Cutting a C₂₃H₁₇ anion with four hexagons into fragments: lower bounds in the Hubbard model

The neutral parent is C₂₃H₁₇, with the SMILES C=Cc1c([CH]c2ccccc2)ccc2ccc3ccccc3c12. Its 23 carbons, numbered in that order, have one π orbital each, and the 26 bonds are 1–2–…–11, 12–13–…–23, 3–23, 4–12, 6–11, 14–23 and 17–22. The Hamiltonian is H = −t Σ hᵢⱼ + U Σ nᵢ↑nᵢ↓, where hᵢⱼ = Σσ (c†ᵢσ cⱼσ + h.c.) hops along a bond. Here t = 1 and U = 6, so energies are in units of t.

We bound E₀, the lowest energy of this finite lattice model with 24 π electrons, using interacting pieces of at most six atoms.

Bounds are rounded outwards (lower ones down, upper ones up, after a tiny safety margin that can shift even round values). Gaps and percentages come from the printed numbers.

From above, the best determinant found, which breaks spin symmetry with |n↑ − n↓| up to 0.93, gives −3.340 and a matrix-product state of bond dimension 300 gives E₀ ≤ −6.387, with a hopping energy of −20.8. For a lower bound, put xᵢ = nᵢ − 1 and qᵢ = xᵢ²/2. Since Σxᵢ = 1, the on-site terms equal 6Σqᵢ + 3, and any multiple μ(Σxᵢ − 1) can be subtracted. If H is cut into pieces, E₀ is at least the sum of their lowest eigenvalues, each taken over all electron numbers N and spins S (Anderson's bound).

Start with the bonds. Each term is shared equally among those of the 26 pieces that contain it. Here μ = 3, which leaves a constant of 6. Like pieces share a row.

piece | how many | N, S | energy ≥
−h₁₂ + 6q₁ + 3q₂ − 3x₁ − (3/2)x₂ | 1 | 3, 1/2 | −1.0001
−h₂₃ + 3q₂ + 2q₃ − (3/2)x₂ − x₃ | 11 | 2, 0 | −1.1249
−h₃₄ + 2(q₃ + q₄) − (x₃ + x₄) | 5 | 2, 0 | −1.2361
−h₇₈ + 3(q₇ + q₈) − (3/2)(x₇ + x₈) | 9 | 2, 0 or 3, 1/2 | −1.0001

So E₀ ≥ 6 − 1.0001 − 11×1.1249 − 5×1.2361 − 9×1.0001 = −22.5554. The pieces' ground states disagree: ⟨q₂⟩ is 0.122 in {2, 3} but 0.250 in {1, 2} (the symmetry-averaged trial state has 0.073). Moving a little of a term to the piece where it contributes the higher energy raises the sum.

The next table tunes the shares, then adds a free-electron piece that spans the whole graph (its minimum is −Σ|one-electron levels|), and then lets overlapping pieces trade terms Sᵢ·Sⱼ, xᵢxⱼ and longer hops that cancel in the sum. Each entry has its own tuned μ. A piece that lies inside a larger one is dropped. A linking piece is a bond that those rings miss, with its neighbours if that makes at most six.

pieces | how many | atoms in each | equal | tuned | free piece | trades | gap/hopping energy | seconds
bonds | 26 | 2 | −22.56 | −22.33 | −18.06 | −18.06 | 56% | 5.7
stars (an atom and its neighbours) | 22 | 3–4 | −11.55 | −9.79 | −9.79 | −9.67 | 16% | 10
connected triples | 36 | 3 | −13.35 | −11.83 | −11.80 | −11.67 | 25% | 15
hexagons with linking pieces | 7 | 5–6 | −9.44 | −8.74 | −8.74 | −8.60 | 11% | 27
connected sets of four | 58 | 4 | −12.87 | −9.23 | −9.23 | −8.94 | 12% | 100
bonds with all their neighbours | 25 | 4–6 | −11.11 | −8.69 | −8.69 | −8.39 | 9.6% | 90

For the bonds with all their neighbours, the three steps remove 51%, 0% and 6% of the equal shares' gap.

Here is a whole certificate on the hexagons with linking pieces, with the shares from the column “tuned” rounded. Here μ = 1.7, which leaves a constant of 4.7. A piece's slack is its mean in the trial state less its bound.

piece | copies | N, S | energy ≥ | slack
−(h₁₂ + h₂₃) − 0.4h₃₄ − 0.7h₃,₂₃ + 6(q₁ + q₂) + 4.4q₃ + 0.5q₄ + 1.4q₂₃ − 1.7(x₁ + x₂) − 1.1x₃ − 0.1x₄ − 0.4x₂₃ | 1 | 5, 1/2 | −1.604 | 0.236
−0.3(h₃₄ + h₅₆) − 0.7h₄₅ − 0.5h₄,₁₂ + 0.4q₃ + 3.6q₄ + 3q₅ + 0.5q₆ + 1.3q₁₂ − 0.1x₃ − 0.8(x₄ + x₅) − 0.2x₆ − 0.4x₁₂ | 1 | 6, 0 | −0.922 | 0.223
−0.3(h₃₄ + h₃,₂₃) − 0.5h₄,₁₂ − (h₁₂,₁₃ + h₁₃,₁₄) − 0.4h₁₄,₂₃ + 1.2q₃ + 1.4q₄ + 4.7q₁₂ + 6q₁₃ + 3.1q₁₄ + 1.3q₂₃ − 0.5x₃ − 0.6(x₄ + x₁₄) − 1.3x₁₂ − 1.7x₁₃ − 0.4x₂₃ | 1 | 7, 1/2 | −1.872 | 0.376
−0.3h₄₅ − 0.7h₅₆ − 0.4(h₆₇ + h₆,₁₁) + 0.5q₄ + 3q₅ + 3.3q₆ + 0.7(q₇ + q₁₁) − 0.2(x₄ + x₇ + x₁₁) − 0.9x₅ − 0.7x₆ | 1 | 6, 0 | −0.968 | 0.195
−0.6(h₆₇ + h₆,₁₁) − (h₇₈ + h₈₉ + h₉,₁₀ + h₁₀,₁₁) + 2.2q₆ + 5.3(q₇ + q₁₁) + 6(q₈ + q₉ + q₁₀) − 0.8x₆ − 1.5(x₇ + x₁₁) − 1.7(x₈ + x₉ + x₁₀) | 1 | 6, 0 | −2.356 | 0.092
−(h₁₄,₁₅ + h₁₅,₁₆ + h₁₆,₁₇ + h₂₂,₂₃) − 0.6(h₁₄,₂₃ + h₁₇,₂₂) + 2.9q₁₄ + 6(q₁₅ + q₁₆) + 3q₁₇ + 3.7q₂₂ + 3.3q₂₃ − 1.1x₁₄ − 1.7(x₁₅ + x₁₆) − 0.8(x₁₇ + x₂₂) − 0.9x₂₃ | 1 | 6, 0 | −2.988 | 0.881
−(h₁₇,₁₈ + h₁₈,₁₉ + h₁₉,₂₀ + h₂₀,₂₁ + h₂₁,₂₂) − 0.4h₁₇,₂₂ + 3q₁₇ + 6(q₁₈ + q₁₉ + q₂₀ + q₂₁) + 2.3q₂₂ − 0.9(x₁₇ + x₂₂) − 1.7(x₁₈ + x₁₉ + x₂₀ + x₂₁) | 1 | 6, 0 | −2.773 | 0.392

So E₀ ≥ 4.7 − 1.604 − 0.922 − 1.872 − 0.968 − 2.356 − 2.988 − 2.773 = −8.783. The slacks add up to 2.395, which is this certificate's gap up to rounding, and 37% of that lies in the piece on {14, 15, 16, 17, 22, 23}. The best entry in the table of all the cuts gives −8.39 ≤ E₀ ≤ −6.387.